Hydrogen in a hard sphere with a square-planar field

In atomic units and without spin, H = ½p² − 1/r + 0.04(x⁴ − 6x²y² + y⁴) in the continuum ball r < 3, with ψ = 0 at its wall. Enclose E, the lowest level with L_z ≡ 2 mod 4, odd parity in y and even parity in z. Levels are counted within that sector.

Bounds are rounded outwards (lower ones and floors down, upper ones up). Gaps come from the printed numbers.

Split off U = 0.04(x⁴ − 6x²y² + y⁴), which is at least −3.24 in the ball. The rest separates, and local energies bound its first levels:
level | orbital (m) | at least | with U = −3.24
1 | 3d (2) | 1.292 | −1.948
2 | 5g (2) | 3.237 | −0.003
3 | 4d (2) | 3.909 | 0.669
4 | 7i (2) | 5.689 | 2.449
5 | 7i (6) | 5.689 | 2.449
6 | 6g (2) | 7.028 | 3.788

Try f = r²(3 − r)Y(2, 2), where Y(ℓ, m) are normalized spherical harmonics with Condon–Shortley signs, taken real and going as sin mφ.
  (x⁴ − 6x²y² + y⁴)Y(2, 2) = r⁴[−(8/21)Y(2, 2) + (16√3/231)Y(4, 2) + (4√10010/1001)Y(6, 6) − (0.017970)Y(6, 2)], and ⟨r⁴⟩ = 3402/143.
With ⟨½p²⟩ = 2 and ⟨1/r⟩ = 1/2, ⟨H⟩ ≈ 2 − 0.5 − 0.36252, so E ≤ 1.138, and the variance is 1.550. Temple's bound E ≥ ⟨H⟩ − variance/(ρ − ⟨H⟩) needs a floor ρ under level 2 but above ⟨H⟩, and −0.003 is too low.

To raise it, replace U by sU − 3.24(1 − s), so that every level rises with s. A floor ρ for one level then stays valid at larger s. There, each negative root of (H − ρ)v = μ(H − ρ)²v in a basis gives a floor ρ + 1/μ for one of the levels below (Lehmann). With 100 polynomials, and each s chosen beforehand from their Ritz values:
s | floor used | new floors, from level 1 | seconds, given the matrices
0.4 | 3.788 for level 6 | −0.762, 1.203, 1.855, 3.639, 3.753 | 0.004
0.95 | 3.639 for level 4 | 0.841, 2.837, 3.471 | 0.004
1 | 3.471 for level 3 | 0.985, 2.983 | 0.003
With ρ = 2.983 as the floor for level 2, the single function f gives about 1.1375 − 1.550/1.846, so E ≥ 0.29. Three orthogonal functions, each normalized, do better:
function | row of H | row of H² | coefficient
r²(3 − r)Y(2, 2) | 1.1375, 0.6195, 0.4553 | 2.8436, 7.8716, 4.2143 | 50
r²(3 − r)(r − 21/10)Y(2, 2) | 0.6195, 4.3907, 0.4393 | 7.8716, 39.0361, 7.2804 | −11
r⁶(3 − r)Y(6, 6) | 0.4553, 0.4393, 7.1508 | 4.2143, 7.2804, 90.5128 | −1
That mixture has ⟨H⟩ ≈ 2664.8601/2622 ≈ 1.0163, ⟨H²⟩ ≈ 3002.8597/2622 ≈ 1.1453 and variance 0.112, so 0.959 ≤ E ≤ 1.017.

Lehmann's lower bound is Temple's for the best mixture. Here it and Ritz's upper bound use polynomials in r, x, y and z that vanish at the wall, and Δ ≈ 2.00 is the distance to level 2.
degree | functions | Lehmann from 2.983 | Ritz | gap/Δ | seconds, given the matrices
3 | 1 | 0.29 | 1.14 | 0.43 | 0.003
4 | 2 | 0.948 | 1.024 | 0.038 | 0.003
5 | 4 | 0.948 | 1.017 | 0.035 | 0.003
6 | 6 | 0.958 | 1.017 | 0.030 | 0.003
7 | 10 | 0.968 | 0.992 | 0.012 | 0.003
9 | 20 | 0.9841 | 0.9853 | 6.0e-4 | 0.003
11 | 35 | 0.98472 | 0.98511 | 2.0e-4 | 0.004
13 | 56 | 0.9850319 | 0.9850392 | 3.7e-6 | 0.004
16 | 100 | 0.98503804 | 0.98503844 | 2.0e-7 | 0.007
The first floor, −0.003, is below E itself.

The best function has ⟨x⁴ − 6x²y² + y⁴⟩ ≈ −9.13 (f has −9.06), and its largest weights are 0.98978 on Y(2, 2), 0.00656 on Y(6, 6), 0.00358 on Y(4, 2), 5.4e-5 on Y(6, 2) and 2.1e-5 on Y(10, 10) (uncertified).

Scaling the applied field:
factor | steps in s | level 2's floor before | after | lower | upper
0.1 | 1 | 2.913 | 3.216 | 1.26662 | 1.26664
0.3 | 1 | 2.265 | 3.171 | 1.21148 | 1.21149
0.7 | 2 | 0.969 | 3.070 | 1.08894 | 1.08895
1 | 3 | −0.003 | 2.983 | 0.98503 | 0.98504
1.3 | 4 | −0.975 | 2.887 | 0.86946 | 0.86947